The Hartree–Fock weight in cis-HPOH⁺, from energy moments

HPOH⁺ is a chain H–P–O–H′ with dihedral angle τ (0° is cis), with z pointing from P to O and H in the yz plane on the +y side. It has P–H = 1.45 Å, P–O = 1.57 Å, O–H′ = 0.98 Å, ∠HPO = 100°, ∠H′OP = 126° and τ = 0°. Ĥ is the Coulomb Hamiltonian of 8 electrons (16 more are frozen) in 8 orbitals: 8a′² 9a′² 2a″² 10a′² of Hartree–Fock (RHF) in cc-pVDZ, and the 4 virtual combinations closest to the STO-3G space. Its rounded integrals define a finite-basis problem, not the continuum one. Energies are in mEh, with totals counted from E(RHF) = −416.451 Eh. The Fock levels are 8a′ −982 (43% on O), 9a′ −846 (70% on O), 2a″ −836 (86% on O), 10a′ −705 (67% on P), 3a″ −193 (86% on P), 11a′ 65 (57% on P), 12a′ 167 (52% on P) and 13a′ 312 (52% on H′). Percentages are uncertified weights of orbitals on atoms and, below, of vectors in excitations i → a of the RHF determinant (only the largest are listed).

ψ is the lowest of 924 ¹A′ states (in Cs), with energy E₀. Bound w = |⟨Φ|ψ⟩|², for the RHF determinant Φ, from its Lanczos coefficients a_k (diagonal) and b_k, which encode its energy moments, and a sharp floor under the second level. Bounds are rounded outwards. Widths are taken from the printed bounds; other table entries, intermediate steps and diagnostics use unrounded values.

As exceptions, (V/D)², the share of the variance and the share of the slack come from the printed numbers.

The second ¹A′ level (80% 2a″ → 3a″), rounded down, is β = 268. A verified Cholesky factorization of Ĥ − β plus a rank-one term proves that only ψ lies below it (this step needs the whole matrix, and is not timed below). So w is Φ's whole weight below 268. These are the heaviest excitations in ψ, each with the norm V and mean energy D of its part of ĤΦ, and the first-order weight (V/D)² (all uncertified):
excitation | coupling V | energy D | (V/D)² | weight in ψ
2a″² → 3a″² | 83 | 1035 | 0.0064 | 0.0078
2a″ → 3a″ | 0 | – | 0 | 0.0071
9a′ 2a″ → 3a″ 12a′ | 86 | 1300 | 0.0044 | 0.0049
10a′² → 3a″² | 36 | 427 | 0.0071 | 0.0045
9a′ 2a″ → 3a″ 11a′ | 54 | 1194 | 0.0020 | 0.0025

Their V² make up 28% of the variance, b₁² = 255.39². With a₁ = 0, Cantelli's inequality gives w ≥ 268²/(268² + 255.39²) ≈ 0.524. Next, a₂ = 1461.72, so the Ritz values are 730.86 ∓ √(730.86² + 255.39²) = −43.34 and 1505.06. As E₀ is below the first, averaging (Ĥ − 1505.06)² in Φ gives w ≤ (255.39² + 1505.06²)/1548.40² ≈ 0.973 (Gauss). For the other side, the pivots of the Lanczos matrix minus β start from d₁ = −268, with d₂ = 1461.72 − 268 + 255.39²/268 = 1437.1. Closing the chain with a* = β + b₂²/d₂ = 268 + 639.82²/1437.1 = 552.9 makes β an eigenvalue, with the levels −73.9, 268 and 1820.5 (Gauss–Radau) and the lowest eigenvector (1, −0.2894, 0.2954). No spectrum with these moments has less weight below β (Chebyshev–Markov–Stieltjes), so w ≥ 1/(1 + 0.2894² + 0.2954²) ≈ 0.853.

Repeating this for 10 steps (6 ms to find a_k and b_k), the lowest levels also enclose E₀ (Lehmann, Ritz). The last column uses the uncertified w = 0.94466:
k | a_k | b_k | d_k | a* | E₀ ≥ | E₀ ≤ | w ≥ | w ≤ | width/(1 − w)
1 | 0 | 255 | −268 | 25 | −243.4 | 0 | 0.524 | 1 | 8.6
2 | 1462 | 640 | 1437 | 553 | −74.0 | −43.3 | 0.853 | 0.973 | 2.2
3 | 2213 | 1230 | 1660 | 1179 | −57.8 | −49.0 | 0.918 | 0.962 | 0.80
4 | 2932 | 1688 | 1753 | 1893 | −54.6 | −50.9 | 0.934 | 0.957 | 0.42
5 | 3734 | 1941 | 1841 | 2314 | −53.7 | −51.9 | 0.940 | 0.952 | 0.22
6 | 4019 | 1814 | 1705 | 2197 | −53.25 | −52.50 | 0.9425 | 0.9487 | 0.11
7 | 3537 | 1421 | 1340 | 1775 | −53.11 | −52.81 | 0.9436 | 0.9465 | 0.052
8 | 3341 | 1502 | 1565 | 1709 | −53.04 | −52.92 | 0.9442 | 0.9456 | 0.025
9 | 2970 | 1357 | 1261 | 1729 | −53.014 | −52.970 | 0.94451 | 0.94506 | 0.0099
10 | 2926 | 1462 | 1197 | 2054 | −53.007 | −52.989 | 0.94460 | 0.94484 | 0.0043

At k = 3, 61% of the slack is in the lower bound, whose spectrum puts 0.056 at 268. The true second level has 0.012, and the heaviest excited levels have 0.012 at 269 (80% 2a″ → 3a″), 0.0042 at 371 (55% 10a′² → 3a″²) and 0.0026 at 443 (76% 9a′ 10a′ → 3a″²), uncertified. Lowering β to 107 or 11 would leave w ≥ 0.824 or 0.471. Knowing E₀ = −53.00 would give Eckart's w ≥ 268/321.00 ≈ 0.834, and Gordon's w ≤ 1/(1 + (53.00/255.39)²) ≈ 0.959, and then [0.931, 0.951] at k = 2, [0.9411, 0.9476] at k = 3 and [0.9433, 0.9460] at k = 4.

Varying P–O, with new orbitals each time:
P–O | b₁ | a₂ | b₂ | β | w ≥ (Cantelli) | w at k = 2 | w later | heaviest excitation
1.40 Å | 243 | 1481 | 618 | 377 | 0.706 | [0.912, 0.976] | [0.9562, 0.9607] at k = 5 | 0.63% 2a″² → 3a″²
1.57 Å | 255 | 1462 | 640 | 268 | 0.524 | [0.853, 0.973] | [0.9436, 0.9465] at k = 7 | 0.78% 2a″² → 3a″²
1.80 Å | 278 | 1430 | 685 | 142 | 0.206 | [0.661, 0.966] | [0.9060, 0.9087] at k = 10 | 2.4% 2a″ → 3a″
2.10 Å | 285 | 1258 | 692 | 17 | 0.003 | [0.189, 0.956] | [0.7875, 0.7916] at k = 14 | 8.7% 2a″ → 3a″
2.50 Å | 283 | 1026 | 678 | −82 | none | [0, 0.938] | [0.5944, 0.6021] at k = 20 | 15% 2a″ → 3a″

So w falls at each step from 1.40 Å to 2.50 Å.